A trapped particle with a non-parabolic dispersion

(a) A particle in three dimensions has the energy K + r², with ħ = 1 and K = p²/2 − 1/(1 + p²), where p is the size of its momentum. Enclose its lowest level with angular momentum ℓ = 1, written E₀.
(b) As in (a), with K = p² − 1/(1 + p²).

Bounds are rounded outwards (lower ones down, upper ones up). Gaps and percentages come from the rounded numbers as printed.

(a) In momentum space the trap acts as the kinetic energy and K as the potential. Renaming p as r gives H = −∇² + V. Here V = r²/2 − 1/(1 + r²). Writing ψ = rYf(r), with Y a spherical harmonic, makes f a radial function in 5 dimensions, with ∇²f = f″ + 4f′/r and weight r⁴. Put y = 1/(1 + r²) ∈ (0, 1], so that y′ = −2ry², r² = 1/y − 1 and V = 1/(2y) − 1/2 − y.

For real W(r), integrating ‖f′ + Wf‖² by parts gives H = A†A + U, with A = d/dr + W and U = V + div W − W², where div W = W′ + 4W/r. As A†A ≥ 0, E₀ ≥ inf U, and a number lies under U if the difference can be written with no negative term.

With W = ar, U = (1/2 − a²)/y + a² + 5a − 1/2 − y, and inf U is largest near a = 0.707. For W = 7r/10,
  div W = 7/2 and W² = 49/(100y) − 49/100
  U = 1/(100y) + 349/100 − y
  y(U − 5/2) = 1/100 + 99y/100 − y² = (1 − y)(1/100 + y) ≥ 0
so E₀ ≥ 5/2 = 2.5.

Upper bound. The mean energy of any trial state is at least E₀. The state f = y^a has ⟨yⁿ⁺¹⟩/⟨yⁿ⟩ = (4a + 2n − 5)/(2(2a + n)), and kinetic energy 5a(4a − 5)/(2(2a + 1)). So ⟨H⟩ = 5a(4a − 5)/(2(2a + 1)) + (2a − 1)/(4a − 7) − 1/2 − (4a − 5)/(4a), which has a minimum near a = 2.14, and a = 2 gives E₀ ≤ 3 + 3 − 1/2 − 3/8 = 41/8 < 5.13.

A more flexible state does better. Take f = (1 − y)φ with φ = y^(5/2), so that f′/φ = r(7y² − 5y). Averaging over the normalized φ², ⟨yⁿ⁺¹⟩/⟨yⁿ⟩ = (2n + 5)/(2(n + 5)), so ⟨1/y⟩ = 8/3, ⟨y⟩ = 1/2, ⟨y²⟩ = 7/24, ⟨y³⟩ = 3/16 and ⟨y⁴⟩ = 33/256. Then
  norm = ⟨1 − 2y + y²⟩ = 1 − 1 + 7/24 = 7/24
  kinetic = ⟨25y − 95y² + 119y³ − 49y⁴⟩ = 25/2 − 665/24 + 357/16 − 1617/256 = 605/768
  potential = ⟨1/(2y) − 3/2 + y/2 + 3y²/2 − y³⟩ = 4/3 − 3/2 + 1/4 + 7/16 − 3/16 = 1/3
and E₀ ≤ (605/768 + 1/3)/(7/24) = 123/32 < 3.85.

So 2.50 ≤ E₀ ≤ 3.85, a gap of 32% of the height above the bottom of the well (4.25). Numerically (uncertified) E₀ ≈ 3.253. On the same scale the lower bound misses it by 18%, and the upper bounds 5.13 and 3.85 by 44% and 14%.

(b) Here V = r² − 1/(1 + r²). Put y = 1/(1 + r²) ∈ (0, 1], so that y′ = −2ry², r² = 1/y − 1 and V = 1/y − 1 − y.

With W = ar, U = (1 − a²)/y + a² + 5a − 1 − y, and inf U is largest near a = 1.00. For W = r,
  div W = 5 and W² = 1/y − 1
  U = 5 − y
  U − 4 = 1 − y ≥ 0
so E₀ ≥ 4.

With W = r(a + by), U = (1 − a²)/y + a² − 2ab + 5a − 1 + (2ab − b² + 3b − 1)y + (b² + 2b)y², and inf U is largest near a = 1.00 and b = 0.156. For W = r(1 + 4y/25),
  div W = 5 + 12y/25 + 8y²/25 and W² = 1/y − 17/25 − 184y/625 − 16y²/625
  U = 117/25 − 141y/625 + 216y²/625
  U − 4643/1000 = 37/1000 − 141y/625 + 216y²/625 = (216/625)(y − 47/144)² + 11/60000 ≥ 0
so E₀ ≥ 4643/1000 = 4.643.

With W = r(a + by + ky²), U = (1 − a²)/y + a² − 2ab + 5a − 1 + (2ab − 2ak − b² + 3b − 1)y + (2ak + b² − 2bk + 2b + k)y² + (2bk − k² + 4k)y³ + k²y⁴, and inf U is largest near a = 1.00, b = 0.167 and k = −0.0367. For W = r(1 + 17y/100 − y²/25),
  div W = 5 + 51y/100 + 3y²/10 − 4y³/25 and W² = 1/y − 33/50 − 3911y/10000 + 3y²/80 + 19y³/1250 − y⁴/625
  U = 233/50 − 989y/10000 + 21y²/80 − 219y³/1250 + y⁴/625
  U − 581/125 = (y − 1/4)²[(1 − y)(108/625 − y/625) + 3/1250] + (21/20000 − y/2500) ≥ 0
so E₀ ≥ 581/125 = 4.648.

Upper bound. The state f = y^a has ⟨yⁿ⁺¹⟩/⟨yⁿ⟩ = (4a + 2n − 5)/(2(2a + n)), and kinetic energy 5a(4a − 5)/(2(2a + 1)). So ⟨H⟩ = 5a(4a − 5)/(2(2a + 1)) + 2(2a − 1)/(4a − 7) − 1 − (4a − 5)/(4a), which has a minimum near a = 2.30, and a = 5/2 gives E₀ ≤ 125/24 + 8/3 − 1 − 1/2 = 51/8 = 6.375.

A more flexible state does better. Take f = (1 − y)φ with φ = y³, so that f′/φ = r(8y² − 6y). Averaging over the normalized φ², ⟨yⁿ⁺¹⟩/⟨yⁿ⟩ = (2n + 7)/(2(n + 6)), so ⟨1/y⟩ = 2, ⟨y⟩ = 7/12, ⟨y²⟩ = 3/8, ⟨y³⟩ = 33/128 and ⟨y⁴⟩ = 143/768. Then
  norm = ⟨1 − 2y + y²⟩ = 1 − 7/6 + 3/8 = 5/24
  kinetic = ⟨36y − 132y² + 160y³ − 64y⁴⟩ = 21 − 99/2 + 165/4 − 143/12 = 5/6
  potential = ⟨1/y − 3 + 2y + y² − y³⟩ = 2 − 3 + 7/6 + 3/8 − 33/128 = 109/384
and E₀ ≤ (5/6 + 109/384)/(5/24) = 429/80 < 5.363.

So 4.648 ≤ E₀ ≤ 5.363, a gap of 13% of the height above the bottom of the well (5.65). Numerically (uncertified) E₀ ≈ 4.6514. On the same scale the lower bounds 4.000, 4.643 and 4.648 miss it by 12%, 0.15% and 0.060%, and the upper bounds 6.375 and 5.363 by 31% and 13%.